The octupole polarizability of a state bound exactly at threshold, in two dimensions

One particle moves in the 2D continuum with H = −½∇² + V and V = (128r² − 16)/(1 + r²)². The positive function ψ = (1 + r²)⁻⁸ solves Hψ = Eψ with E = 0, and so is the ground state. For W = r³ cos 3φ, bound α = 2⟨Wψ|(H − E)⁻¹|Wψ⟩/⟨ψ|ψ⟩ from both sides, using only averages in ψ. Bounds are rounded outwards. Widths are taken from the printed bounds; other table entries, intermediate steps and diagnostics use unrounded values.

As an exception, percentages come from the printed numbers.

The density ψ² has ⟨r⁴⟩ = 1/91, ⟨r⁶⟩ = 1/364 and ⟨r⁸⟩ = 1/1001. With u = rψ′/ψ, ⟨u²r⁴⟩ = 192/1547, ⟨u²r⁶⟩ = 80/1547 and ⟨u²r⁸⟩ = 480/17017, and by parts ⟨2urᵏ⟩ = −(k + 2)⟨rᵏ⟩. The angular factor Y = cos 3φ has mean square 1/2, and −r²∇²Y = 9Y.

For a trial response Fψ, the energy above E is ½⟨|∇F|²⟩, so Hylleraas's principle reads α ≥ ⟨4FW − |∇F|²⟩. With F = f(r)Y this is (1/2)⟨4fr³ − f′² − 9f²/r²⟩. The best multiple of r³ gives Kirkwood's α ≥ (1/2)×(1/182)²/(18/91) = 1/13104 ≈ 7.631×10⁻⁵. Adding r⁵ gives the matrix [18/91, 6/91; 6/91, 34/1001] and source v = (1/182, 2/1001), so f = 5r³/216 + r⁵/72 and α ≥ (1/2)×(67/432432) = 67/864864 ≈ 7.7468×10⁻⁵.

From above, take any flow J that carries the induced charge, −∇·(ψ²J) = 2ψ²W. Then ⟨4FW − |∇F|²⟩ = ⟨|J|² − |J − ∇F|²⟩, so α ≤ ⟨|J|²⟩ (Thomson's principle), with no need for a gap. For J = aY r̂ + br∇Y, any a(r) fixes 9b = 2r⁴ + ra′ + (1 + 2u)a, and α ≤ (1/2)⟨a² + 9b²⟩. A purely angular flow gives α ≤ (2/9)⟨r⁸⟩ = 2/9009 ≈ 0.0002221. For a = cr², the bound is (1/18)[4/1001 − 2×(5/182)c + Bc²], with B = 4×(192/1547) − 18×(1/91) = 66/221. At c = 85/924 it is α ≤ 19/232848 ≈ 8.160×10⁻⁵. Two terms have B = [66/221, 150/1547; 150/1547, 114/2431] and the source 5v, so a = 5r²/72 + 5r⁴/72 and α ≤ 67/864864 ≈ 7.7469×10⁻⁵.

With n terms on each side (powers 3, 5, 7, 9, … in f, and one lower in a):
n | ms | α ≥ | α ≤ | width/α
1 | 0.7 | 0.0000763 | 0.0000816 | 6.8%
2 | 2 | 67/864864 | 67/864864 | 0

The bounds meet, so J = ∇F and α is exact. Kirkwood's value, 1/13104, is 1.5% too low. The continuum starts at E itself, so no bound that divides by a gap applies.